Can H₇⁶⁺ as a piece of the diamond lattice hold together at any size?

Nuclei 1–7, each of charge 1, are fixed at (0,2,4), (1,1,3), (2,0,0), (2,2,2), (3,1,1), (3,3,3) and (4,4,2), in units of a/√3. An electron in ℝ³, at distances r₁, …, r₇ from them, has H = −½Δ − 1/r₁ − … − 1/r₇ in atomic units. Does its ground energy E(a), plus the nuclear repulsion, ever fall below hydrogen's −0.5? If the charges are multiplied by t, below which t* does some size fall under the scaled atom's −0.5t²?

Bounds are rounded outwards (lower ones down, upper ones up), with coefficients of −1/a² rounded up and sizes after "up to" rounded down. The gap comes from the printed bounds.

The point group C₃ makes the sites within {1,3,7} and {2,5,6} equivalent. The repulsion is u/a with u = 6/1 + 6/1.63 + 3/1.91 + 3/2.52 + 3/2.83, which with exact distances is between 13.4 and 13.5. So H₇⁶⁺ can be bound only where B = a(−0.5 − E) exceeds u.

Large a. For any vector field F, ‖∇ψ + Fψ‖² ≥ 0 shows that E is above the least value of W = potential + ½div F − ½F². Take F radial, of size Z(1 − r²/(0.5a)²), within 0.5a of each nucleus Z, and zero elsewhere. There the other charges Z′, at distances xa, attract by at most Φ/a + Gr/a², with Φ = Σ Z′/x and G = Σ Z′/(x(x − 0.5)). So W ≥ −Z²/2 − Φ/a − Gr/a² + (Z²r²/2 − 2Zr)/(0.5a)². Minimizing over r leaves −Z²/2 − Φ/a − (2 + 0.25G/Z)²/(0.5a²). Outside, W is harmonic, and it jumps up on leaving a sphere, so it is no lower. With exact distances and Φ and G rounded up, E is above the least of these:
site 1: Φ = 1/1 + 1/1.63 + 1/1.91 + 1/2.52 + 2/2.83 ≈ 3.24 and G = 1/(1×0.5) + 1/(1.63×1.13) + 1/(1.91×1.41) + 1/(2.52×2.02) + 2/(2.83×2.33) ≈ 3.42, giving −0.5 − 3.24/a − 16.4/a²;
site 2: Φ = 2/1 + 2/1.63 + 1/1.91 + 1/2.52 ≈ 4.15 and G = 2/(1×0.5) + 2/(1.63×1.13) + 1/(1.91×1.41) + 1/(2.52×2.02) ≈ 5.65, giving −0.5 − 4.15/a − 23.3/a²;
site 4: Φ = 3/1 + 3/1.63 ≈ 4.84 and G = 3/(1×0.5) + 3/(1.63×1.13) ≈ 7.63, giving −0.5 − 4.84/a − 30.6/a².

Small a. E rises with a (Lieb–Simon) from the united atom's −24.5, so B ≤ u up to a = 13.4/24 ≥ 0.55. Birman–Schwinger floors carry that on. They keep 3 shells of Sturmians a site, and overstate the attraction by giving all later shells the next one's strength, 1/4:
E(0.55) ≥ −7.78 covers a ≤ 13.4/7.28, so up to 1.8.
E(1.8) ≥ −3.63 covers a ≤ 13.4/3.13, so up to 4.2.
From 4.2 on, the large-a formula gives B ≤ 12.2 ≤ 13.4. So no size of this H₇⁶⁺ is bound. With 1 and 2 shells the steps only get to 1.7 and 3.3. It takes 2 steps with 3 shells (30 ms) and 2 steps with 4 shells (50 ms).

Charges times t, at size a/t, have t² times the energy and t³ times the repulsion, so t* = sup B/u. (Below it the cluster beats one atom and bare nuclei, though it may still break up in other ways.) The floors below use 10 shells, or where starred Neumann bracketing with a sphere around each nucleus. Between rows E rises, and a²E lies above its chord, being a minimum of functions linear in a. That gives a ceiling on B throughout the stretch from the row before. The last column, from Gaussians, is uncertified.
a | E ≥ | B ≤ | B ≤, throughout | B ≈
0.5 | −8.221 | 3.87 | 4.12 | 3.86
1 | −5.047 | 4.55 | 4.55 | 4.54
1.5 | −3.708 | 4.82 | 4.82 | 4.81
2 | −2.964 | 4.93 | 4.93 | 4.92
2.5 | −2.490 | 4.98 | 4.98 | 4.95
3 | −2.164 | 5.00 | 5.00 | 4.96
4 | −1.753 | 5.02 | 5.04 | 4.92
5 | −1.520 | 5.10 | 5.11 | 4.88
6 | −1.384 | 5.31 | 5.31 | 4.86
8 | −1.259 | 6.08 | 6.08 | 4.84
10 | −1.214 | 7.14 | 7.14 | 4.84
12 | −1.098* | 7.18 | 7.21 | 4.84
15 | −0.9492* | 6.74 | 7.18 | 4.84
Beyond 15, the large-a formula gives B ≤ 6.88. At a = 2.5 a Sturmian trial function has E ≤ −2.467, so B reaches 4.91. The ceiling 7.21 comes from 10 ≤ a ≤ 12, where B is really about 4.84, so most of the slack there is in the floors. So 4.91/13.5 ≤ t* ≤ 7.21/13.4, or t* is in [0.363, 0.539], a gap of 48% of the lower end.